The monomer–dimer gas on a two-dimensional net with coordination 3 and 4

The infinite net has sites A to E in each cell (r₁,r₂). The bonds are A–B, A–B(−1,0), A–C, A–E(0,−1), B–C, C–D, C–E, D–E, D–E(1,0) and their translates, where a bare letter means cell 0. Dimers cover bonds, no two sharing a site, with activity z = 1. Bound the pressure p = lim (ln Z)/N per site.

Bounds are rounded outwards (lower ones down, upper ones up). Gaps and percentages come from the printed numbers.

By Heilmann–Lieb the matching polynomial's roots are real, with squares x ≤ 4(4 − 1) = 12. So p is the mean of g(x) = ½ ln(1 + x), whose derivatives alternate in sign. By Godsil, ⟨xᵏ⟩ counts closed walks of length 2k on the tree of self-avoiding paths.

From A or E, the paths of 1, 2, … steps number 4, 10, 24, 58, 141, and the closed walks of 2, 4, … steps 4, 4² + 2×2 + 2×3 = 26, 4³ + 2×4×10 + 2×2² + 2×3² + 24 = 194, then 1548 and 12860.
From B or D, the paths of 1, 2, … steps number 3, 9, 22, 52, 128, and the closed walks of 2, 4, … steps 3, 3² + 3×3 = 18, 3³ + 2×3×9 + 3×3² + 22 = 130, then 1020 and 8390.
From C, the paths of 1, 2, … steps number 4, 10, 22, 58, 140, and the closed walks of 2, 4, … steps 4, 4² + 2×3 + 2×2 = 26, 4³ + 2×4×10 + 2×3² + 2×2² + 22 = 192, then 1514 and 12448.
With two rings of 3 bonds per cell, the mean first departs from that on the tree of all non-reversing paths at k = 3: 852/5 − 6×2/5 = 168.

For k = 0, 1, …, the moments mₖ = ⟨xᵏ⟩ begin 1, 18/5, 114/5, 168, 1330, 54948/5, 93456, 4057148/5. The means of (12 − x)xᵏ begin 42/5, 102/5, 528/5, 686, 24852/5, 192096/5.

A Gauss, Radau or Lobatto rule replaces the spectrum by a few weighted nodes with the same moments up to order K, fixing none, one or both ends of x's range as nodes. The others are the roots of a polynomial that is orthogonal under the weight which vanishes at those ends. The rule integrates a Hermite interpolant of g, whose remainder has one sign, so rules with a node at 0 give lower bounds and the others upper bounds.
K = 1: Lobatto gives (7/10) g(0) + (3/10) g(12), so p ≥ 0.384.
   Gauss gives g(18/5), so p ≤ 0.764.
K = 2: Radau gives (41/95) g(0) + (54/95) g(19/3), so p ≥ 0.566.
   Radau gives (294/335) g(17/7) + (41/335) g(12) ≈ 0.541 + 0.157, so p ≤ 0.698.
K = 3: Lobatto gives (327/880) g(0) + 0.57755 g(88/17) + (59/1160) g(12) ≈ 0 + 0.526 + 0.065, so p ≥ 0.591.
   Gauss, from the roots of 41x² − 358x + 354, gives 0.6186 g(1.137) + 0.3814 g(7.595) ≈ 0.2349 + 0.4102, so p ≤ 0.646.
K = 4: Radau, from the roots of 177x² − 1995x + 4375, gives 0.28082 g(0) + 0.44494 g(2.982) + 0.27424 g(8.289) ≈ 0 + 0.307 + 0.306, so p ≥ 0.613.
   Radau, from the roots of 981x² − 7517x + 5923, gives 0.5585 g(0.8917) + 0.4199 g(6.771) + 0.02156 g(12) ≈ 0.1780 + 0.4305 + 0.0277, so p ≤ 0.637.
K = 5: Lobatto, from the roots of 17769x² − 180966x + 339239, gives 0.2541 g(0) + 0.41847 g(2.4771) + 0.31823 g(7.7073) + 0.009227 g(12) ≈ 0 + 0.2607 + 0.3444 + 0.0118, so p ≥ 0.616.
   Gauss, from the roots of 18429x³ − 254292x² + 862201x − 402138, gives 0.4493 g(0.5530) + 0.3458 g(4.525) + 0.2049 g(8.720) ≈ 0.099 + 0.296 + 0.233, so p ≤ 0.628.
K = 6: Radau, from the roots of 201069x³ − 3271575x² + 15010266x − 16675343, gives 0.2069 g(0) + 0.350815 g(1.63507) + 0.28353 g(5.6356) + 0.158724 g(9.00025) ≈ 0 + 0.16995 + 0.26828 + 0.18274, so p ≥ 0.6209.
   Radau, from the roots of 2585769x³ − 32924373x² + 99862638x − 39788281, gives 0.417070 g(0.46798) + 0.333866 g(3.9583) + 0.245168 g(8.3066) + 0.00389618 g(12) ≈ 0.08005 + 0.26727 + 0.27345 + 0.00500, so p ≤ 0.6258.

Gaps are relative to the last row's midpoint, p ≈ 0.623, and some odd K are skipped.
K | p ≥ | p ≤ | gap/p
6 | 0.6209 | 0.6258 | 0.79%
7 | 0.6217 | 0.6240 | 0.37%
8 | 0.6225 | 0.6237 | 0.19%
10 | 0.62290 | 0.62316 | 0.042%
12 | 0.622986 | 0.623048 | 0.010%
14 | 0.623006 | 0.623022 | 0.0026%
16 | 0.6230109 | 0.6230148 | 0.00063%
These rules and 16 exact moments took 0.5 s. The Mayer series begins 9/5 − 57/10 + 28 − 665/4 ≈ −142.2, with growing terms. At K = 8, knowing only x ≤ 24 gives p ≤ 0.6238, and having no ceiling p ≤ 0.6240, which multiply the gap by 1.1 and 1.3.

The covered share of the sites is ρ = ⟨zx/(1 + zx)⟩. Its derivatives in x alternate too, and the rules without the top node are Padé approximants. These are the first few.
ρ ≤ 18z/(5 + 18z) ≤ 0.7827
ρ ≥ 54z/(15 + 95z) ≥ 0.4909
ρ ≤ (738z + 1770z²)/(205 + 1790z + 1770z²) ≤ 0.6662
ρ ≥ (3186z + 15732z²)/(885 + 9975z + 21875z²) ≥ 0.5779
ρ ≤ (331722z + 2476350z² + 2010690z³)/(92145 + 1271460z + 4311005z² + 2010690z³) ≤ 0.6271
K = 16 gives 0.610382 ≤ ρ ≤ 0.610423. The Bethe approximation, which ignores rings, gives p ≈ 0.6265, and that lies 0.56% of p above the upper bound.